Adsorbed layer on the rectangular lattice, with V₁, V₂, V₃, V₄ and V₆

The infinite rectangular lattice consists of the integer points (x, y), with metric R² = x² + 2y². Each site has an occupation n = 0 or 1, and H = Σ V nᵢnⱼ, counting each pair once, with couplings labelled by symmetry class. The particles model adatoms on the hollow sites of an fcc(110) face, ignoring any lower symmetry of the substrate.

class | R² | example | pairs per site
1 | 1 | (0,0) to (1,0) | 1
2 | 2 | (0,0) to (0,1) | 1
3 | 3 | (0,0) to (1,1) | 2
4 | 4 | (0,0) to (2,0) | 1
6 | 8 | (0,0) to (0,2) | 1

Bound the least energy per site E₀ at each coverage θ from 0 to 1/2, for (V₁, V₂, V₃, V₄, V₆) = (5, 3, 4, 3, 2), (20, 3, 7, 3, 5), (6, 2, 2, 2, 1), (10, 3, 5, 5, 5), (4, 4, 4, −3, 3), (6, 1, 1, 3, 1), (4, 4, 1, 4, 2), (6, 5, 4, 3, 6) and (3, 1, 1, 3, 3).

With spatial averages θ = ⟨n⟩ and P = ⟨nᵢnⱼ⟩, the energy per site is E = V₁P₁ + V₂P₂ + 2V₃P₃ + V₄P₄ + V₆P₆. An inequality that holds in every state of a small cluster can be averaged over all the cluster's symmetry images. That makes it a linear constraint on these moments in any configuration, periodic or not. Below, a, b, c, … are the values on a cluster's sites, in order, and brackets give the classes of their pairs. Coexisting domains of two structures attain the chord between their points (θ, E). Kanamori's method proves a chord to be E₀ by writing E minus the chord as a sum of nonnegative terms.

For (5, 3, 4, 3, 2), E = 5P₁ + 3P₂ + 8P₃ + 3P₄ + 2P₆. A search of periodic cells suggests these structures, with moments (θ, P₁, P₂, P₃, P₄, P₆):
I: the empty lattice; (0, 0, 0, 0, 0, 0); E = 0
II: particles only where 2x − y ≡ 0 mod 5 (5-site cell); (1/5, 0, 0, 0, 0, 0); E = 0
III: particles only at (0,0), (0,3), with periods (2,2), (2,−2) (8-site cell); (1/4, 0, 1/8, 0, 0, 0); E = 3/8
IV: particles only where 2x − y ≡ 0, 1 mod 6 (6-site cell); (1/3, 0, 1/6, 1/12, 0, 0); E = 7/6
V: particles only where 2x − y ≡ 0, 1 mod 5 (5-site cell); (2/5, 0, 1/5, 1/10, 1/5, 0); E = 2
VI: particles only where x ≡ 0 mod 2 (2-site cell); (1/2, 0, 1/2, 0, 1/2, 1/2); E = 4

Chord I–II is exact, as E = 5P₁ + 3P₂ + 8P₃ + 3P₄ + 2P₆ ≥ 0.
On the 5-site cluster a (0,−1), b (−1,0), c (0,0), d (1,0), e (0,1) [bc, cd in class 1; ac, ce in 2; ab, ad, be, de in 3; bd in 4; ae in 6], the integer N = a+b+c+d+e has ⟨N⟩ = 5θ and ⟨N²⟩ = 5θ + 4P₁ + 4P₂ + 8P₃ + 2P₄ + 2P₆, so (N−1)(N−2) ≥ 0 gives L₁ = 1 − 5θ + 2P₁ + 2P₂ + 4P₃ + P₄ + P₆ ≥ 0.
Chord II–III is exact, as E − ((15/2)θ − 3/2) = (3/2)L₁ + 2P₁ + 2P₃ + (3/2)P₄ + (1/2)P₆ ≥ 0.
On the rhombus a (0,−1), b (−1,0), c (1,0), d (0,1) [ab, ac, bd, cd in 3; bc in 4; ad in 6], N = a+b+c+d has ⟨N⟩ = 4θ and ⟨N²⟩ = 4θ + 8P₃ + 2P₄ + 2P₆, so (N−1)(N−2) ≥ 0 gives L₂ = 1 − 4θ + 4P₃ + P₄ + P₆ ≥ 0.
Chord III–IV is exact, as E − ((19/2)θ − 2) = (3/2)L₁ + (1/2)L₂ + 2P₁ + P₄ ≥ 0.
On (0,0), (1,0), (2,0) [ab, bc in 1; ac in 4], (a+b+c−1)(a+b+c−2) ≥ 0 gives L₃ = 1 − 3θ + 2P₁ + P₄ ≥ 0.
Chord IV–V is exact, as E − ((25/2)θ − 3) = (3/2)L₁ + (1/2)L₂ + L₃ ≥ 0.
On the sites of L₁, N = a+b+c+d+e has ⟨N⟩ = 5θ and ⟨N²⟩ = 5θ + 4P₁ + 4P₂ + 8P₃ + 2P₄ + 2P₆, so (N−2)(N−3) ≥ 0 gives L₄ = 3 − 10θ + 2P₁ + 2P₂ + 4P₃ + P₄ + P₆ ≥ 0.
Chord V–VI is exact, as E − (20θ − 6) = (1/2)L₂ + L₃ + (3/2)L₄ ≥ 0.

So at chemical potential μ the ground state has θ = 1/5 for 0 < μ < 15/2, θ = 1/4 for 15/2 < μ < 19/2, θ = 1/3 for 19/2 < μ < 25/2 and θ = 2/5 for 25/2 < μ < 20. A linear program at fixed θ also bounds E₀, starting from the range that the one-site moment leaves each term alone (Fréchet's inequalities). The table gives its bound at the θ of II, III, IV, V and VI as larger clusters are admitted, and the worst gap there, relative to the 34/25 by which V beats a random arrangement with the same θ, which has E = 84/25.

θ | 1/5 | 1/4 | 1/3 | 2/5 | 1/2 | gap
each term alone (Fréchet) | 0 | 0 | 0 | 0 | 0 | 294%
plus L on ≤ 3 sites | 0 | 0 | 0 | 1/2 | 5/4 | 202%
plus L on ≤ 4 sites | 0 | 0 | 2/3 | 7/5 | 5/2 | 110%
plus L on ≤ 5 sites | 0 | 3/8 | 7/6 | 2 | 4 | 0

For (20, 3, 7, 3, 5), E = 20P₁ + 3P₂ + 14P₃ + 3P₄ + 5P₆. The candidates are:
I: θ = 0, E = 0
II: θ = 1/5, E = 0
III: θ = 1/4, E = 3/8
VII: particles only where 3x + y ≡ 0, 1 mod 6 (6-site cell); (1/3, 0, 1/6, 0, 1/3, 0); E = 3/2
V: θ = 2/5, E = 13/5
VI: θ = 1/2, E = 11/2

Chord I–II is exact, as E = 20P₁ + 3P₂ + 14P₃ + 3P₄ + 5P₆ ≥ 0.
Chord II–III is exact, as E − ((15/2)θ − 3/2) = (3/2)L₁ + 17P₁ + 8P₃ + (3/2)P₄ + (7/2)P₆ ≥ 0.
Chord III–VII is exact, as E − ((27/2)θ − 3) = (3/2)L₁ + (3/2)L₂ + 17P₁ + 2P₃ + 2P₆ ≥ 0.
On the rectangle a (0,0), b (1,0), c (0,1), d (1,1) [ab, cd in 1; ac, bd in 2; ad, bc in 3], N = a+b+c+d has ⟨N⟩ = 4θ and ⟨N²⟩ = 4θ + 4P₁ + 4P₂ + 4P₃, so (N−1)(N−2) ≥ 0 gives L₅ = 1 − 4θ + 2P₁ + 2P₂ + 2P₃ ≥ 0.
Chord VII–V is exact, as E − ((33/2)θ − 4) = (1/2)L₁ + (5/2)L₂ + L₅ + 17P₁ + 2P₆ ≥ 0.
On (0,0), (0,1), (0,2) [ab, bc in 2; ac in 6], (a−b+c)(a−b+c−1) ≥ 0 gives L₆ = θ − 2P₂ + P₆ ≥ 0.
Chord V–VI is exact, as E − (29θ − 9) = (1/2)L₂ + (5/2)L₄ + L₅ + 2L₆ + 13P₁ ≥ 0.
So θ = 1/5 for 0 < μ < 15/2, θ = 1/4 for 15/2 < μ < 27/2, θ = 1/3 for 27/2 < μ < 33/2 and θ = 2/5 for 33/2 < μ < 29. At θ = 1/2 the linear program's bound, with Fréchet's inequalities always kept, drops from 11/2 to 19/4 without L₆. No other single L matters there.

For (6, 2, 2, 2, 1), E = 6P₁ + 2P₂ + 4P₃ + 2P₄ + P₆. The candidates are:
I: θ = 0, E = 0
II: θ = 1/5, E = 0
VIII: particles only where x − y ≡ 0 mod 3 (3-site cell); (1/3, 0, 0, 1/6, 0, 0); E = 2/3
V: θ = 2/5, E = 6/5
VI: θ = 1/2, E = 5/2

Chord I–II is exact, as E = 6P₁ + 2P₂ + 4P₃ + 2P₄ + P₆ ≥ 0.
Chord II–VIII is exact, as E − (5θ − 1) = L₁ + 4P₁ + P₄ ≥ 0.
Chord VIII–V is exact, as E − (8θ − 2) = L₁ + L₃ + 2P₁ ≥ 0.
Chord V–VI is exact, as E − (13θ − 4) = L₃ + L₄ + 2P₁ ≥ 0.
So θ = 1/5 for 0 < μ < 5, θ = 1/3 for 5 < μ < 8 and θ = 2/5 for 8 < μ < 13. At θ = 1/2 the linear program's bound drops from 5/2 to 2 without L₃ and 7/3 without L₄. No other single L matters there.

For (10, 3, 5, 5, 5), E = 10P₁ + 3P₂ + 10P₃ + 5P₄ + 5P₆. The candidates are:
I: θ = 0, E = 0
II: θ = 1/5, E = 0
III: θ = 1/4, E = 3/8
IV: θ = 1/3, E = 4/3
V: θ = 2/5, E = 13/5
IX: particles only where 2x + y ≡ 0, 1 mod 4 (4-site cell); (1/2, 0, 1/4, 1/4, 1/2, 0); E = 23/4

Chord I–II is exact, as E = 10P₁ + 3P₂ + 10P₃ + 5P₄ + 5P₆ ≥ 0.
Chord II–III is exact, as E − ((15/2)θ − 3/2) = (3/2)L₁ + 7P₁ + 4P₃ + (7/2)P₄ + (7/2)P₆ ≥ 0.
Chord III–IV is exact, as E − ((23/2)θ − 5/2) = (5/2)L₁ + L₆ + 5P₁ + (5/2)P₄ + (3/2)P₆ ≥ 0.
Chord IV–V is exact, as E − (19θ − 5) = (3/2)L₁ + L₂ + (5/2)L₃ + 2P₁ + (5/2)P₆ ≥ 0.
Chord V–IX is exact, as E − ((63/2)θ − 10) = (5/2)L₃ + (5/2)L₄ + L₆ + (3/2)P₆ ≥ 0.
So θ = 1/5 for 0 < μ < 15/2, θ = 1/4 for 15/2 < μ < 23/2, θ = 1/3 for 23/2 < μ < 19 and θ = 2/5 for 19 < μ < 63/2. At θ = 2/5 the linear program's bound drops from 13/5 to 21/10 without L₃. No other single L matters there.

For (4, 4, 4, −3, 3), E = 4P₁ + 4P₂ + 8P₃ − 3P₄ + 3P₆. The candidates are:
I: θ = 0, E = 0
X: particles only where 2x + y ≡ 0 mod 4 (4-site cell); (1/4, 0, 0, 0, 1/4, 0); E = −3/4
VII: θ = 1/3, E = −1/3
IX: θ = 1/2, E = 3/2

On (0,0), (2,0) [in class 4], L₇ = ⟨b(1−a)⟩ = θ − P₄ ≥ 0.
Chord I–X is exact, as E + 3θ = 3L₇ + 4P₁ + 4P₂ + 8P₃ + 3P₆ ≥ 0.
Chord X–VII is exact, as E − (5θ − 2) = 2L₅ + 3L₇ + 4P₃ + 3P₆ ≥ 0.
On (0,0), (1,1), (0,2) [ab, bc in 3; ac in 6], (a+b+c−1)(a+b+c−2) ≥ 0 gives L₈ = 1 − 3θ + 2P₃ + P₆ ≥ 0.
Chord VII–IX is exact, as E − (11θ − 4) = 2L₅ + 3L₇ + 2L₈ + P₆ ≥ 0.
So θ = 1/4 for −3 < μ < 5 and θ = 1/3 for 5 < μ < 11.

For (6, 1, 1, 3, 1), E = 6P₁ + P₂ + 2P₃ + 3P₄ + P₆. The candidates are:
I: θ = 0, E = 0
II: θ = 1/5, E = 0
VIII: θ = 1/3, E = 1/3
V: θ = 2/5, E = 1
IX: θ = 1/2, E = 9/4

Chord I–II is exact, as E = 6P₁ + P₂ + 2P₃ + 3P₄ + P₆ ≥ 0.
Chord II–VIII is exact, as E − ((5/2)θ − 1/2) = (1/2)L₁ + 5P₁ + (5/2)P₄ + (1/2)P₆ ≥ 0.
Chord VIII–V is exact, as E − (10θ − 3) = (1/2)L₁ + (5/2)L₃ + (1/2)P₆ ≥ 0.
Chord V–IX is exact, as E − ((25/2)θ − 4) = (5/2)L₃ + (1/2)L₄ + (1/2)P₆ ≥ 0.
So θ = 1/5 for 0 < μ < 5/2, θ = 1/3 for 5/2 < μ < 10 and θ = 2/5 for 10 < μ < 25/2. At θ = 1/3 the linear program's bound drops from 1/3 to 1/4 without L₁. No other single L matters there.

For (4, 4, 1, 4, 2), E = 4P₁ + 4P₂ + 2P₃ + 4P₄ + 2P₆. The candidates are:
I: θ = 0, E = 0
II: θ = 1/5, E = 0
VIII: θ = 1/3, E = 1/3
XI: particles only where 6x − y ≡ 0, 1, 4, 5, 8, 11 mod 14 (14-site cell); (3/7, 1/7, 1/7, 5/28, 0, 0); E = 3/2
XII: particles only where x + 2y ≡ 0, 1 mod 4 (4-site cell); (1/2, 1/4, 0, 1/4, 0, 1/2); E = 5/2

Chord I–II is exact, as E = 4P₁ + 4P₂ + 2P₃ + 4P₄ + 2P₆ ≥ 0.
Chord II–VIII is exact, as E − ((5/2)θ − 1/2) = (1/2)L₁ + 3P₁ + 3P₂ + (7/2)P₄ + (3/2)P₆ ≥ 0.
On the sites of L₆, (a+b+c−1)(a+b+c−2) ≥ 0 gives L₉ = 1 − 3θ + 2P₂ + P₆ ≥ 0.
On a (0,0), b (1,0), c (2,0), d (0,1), e (1,1), f (2,1), g (0,2), add these lines, whose means follow the arrows:
  −f − 2(a + b + c + d + e) → −11θ
  ab + bc + de + ef → 4P₁
  ad + be + cf → 3P₂
  ae + bd + bf + ce → 4P₃
  ac + df → 2P₄
  ag → P₆
  cd − fg → 0, in a further class 5, with R² = 6
Over 2⁷ states the least sum is −3, so L₁₀ = 3 − 11θ + 4P₁ + 3P₂ + 4P₃ + 2P₄ + P₆ ≥ 0.
Chord VIII–XI is exact, as E − ((49/4)θ − 15/4) = L₃ + (5/4)L₉ + (1/2)L₁₀ + 2P₄ + (1/4)P₆ ≥ 0.
Chord XI–XII is exact, as E − (14θ − 9/2) = (3/2)L₃ + (1/2)L₄ + (3/2)L₉ + 2P₄ ≥ 0.
So θ = 1/5 for 0 < μ < 5/2, θ = 1/3 for 5/2 < μ < 49/4 and θ = 3/7 for 49/4 < μ < 14. At θ = 1/2 the linear program's bound drops from 5/2 to 15/8 without L₃, 29/12 without L₄ and 7/4 without L₉. No other single L matters there.

For (6, 5, 4, 3, 6), E = 6P₁ + 5P₂ + 8P₃ + 3P₄ + 6P₆. The candidates are:
I: θ = 0, E = 0
II: θ = 1/5, E = 0
VIII: θ = 1/3, E = 4/3
V: θ = 2/5, E = 12/5
XI: θ = 3/7, E = 3
IX: θ = 1/2, E = 19/4

Chord I–II is exact, as E = 6P₁ + 5P₂ + 8P₃ + 3P₄ + 6P₆ ≥ 0.
Chord II–VIII is exact, as E − (10θ − 2) = 2L₁ + 2P₁ + P₂ + P₄ + 4P₆ ≥ 0.
Chord VIII–V is exact, as E − (16θ − 4) = L₁ + L₁₀ + 4P₆ ≥ 0.
Chord V–XI is exact, as E − (21θ − 6) = L₄ + L₁₀ + 4P₆ ≥ 0.
Chord XI–IX is exact, as E − ((49/2)θ − 15/2) = L₃ + 2L₄ + (1/2)L₉ + (7/2)P₆ ≥ 0.
So θ = 1/5 for 0 < μ < 10, θ = 1/3 for 10 < μ < 16, θ = 2/5 for 16 < μ < 21 and θ = 3/7 for 21 < μ < 49/2. At θ = 1/2 the linear program's bound drops from 19/4 to 9/2 without L₃, 47/10 without L₄ and 9/2 without L₉. No other single L matters there.

For (3, 1, 1, 3, 3), E = 3P₁ + P₂ + 2P₃ + 3P₄ + 3P₆. The candidates are:
I: θ = 0, E = 0
II: θ = 1/5, E = 0
VIII: θ = 1/3, E = 1/3
XI: θ = 3/7, E = 13/14
XIII: particles only where x − y ≡ 0, 1 mod 4 (4-site cell); (1/2, 1/4, 1/4, 1/4, 0, 0); E = 3/2

Chord I–II is exact, as E = 3P₁ + P₂ + 2P₃ + 3P₄ + 3P₆ ≥ 0.
Chord II–VIII is exact, as E − ((5/2)θ − 1/2) = (1/2)L₁ + 2P₁ + (5/2)P₄ + (5/2)P₆ ≥ 0.
On a (1,−1), b (−1,0), c (0,0), d (1,0), e (2,0), f (3,0), g (0,1), k (1,1), l (2,1), add:
  a − 3k − 4(g + l) − 5(c + d + e) → −25θ
  3(cd + de) + 2(gk + kl) + bc + ef → 12P₁
  2(cg + el) + dk − ad → 4P₂
  2(ck + dg + dl + ek) → 8P₃
  3ce + 2gl + bd + df → 7P₄
  2ak → 2P₆
  2(cl + eg) − (ab + af + bk + fk) → 0, in class 5
Over 2⁹ states the least sum is −7, so L₁₁ = 7 − 25θ + 12P₁ + 4P₂ + 8P₃ + 7P₄ + 2P₆ ≥ 0.
Chord VIII–XI is exact, as E − ((25/4)θ − 7/4) = (1/4)L₁₁ + (5/4)P₄ + (5/2)P₆ ≥ 0.
Chord XI–XIII is exact, as E − (8θ − 5/2) = L₃ + (1/2)L₄ + (3/2)P₄ + (5/2)P₆ ≥ 0.
So θ = 1/5 for 0 < μ < 5/2, θ = 1/3 for 5/2 < μ < 25/4 and θ = 3/7 for 25/4 < μ < 8. At θ = 1/2 the linear program's bound drops from 3/2 to 11/8 without L₃. No other single L matters there.

The searches whose results were kept took 0.5 s, with candidate clusters and inequalities already listed.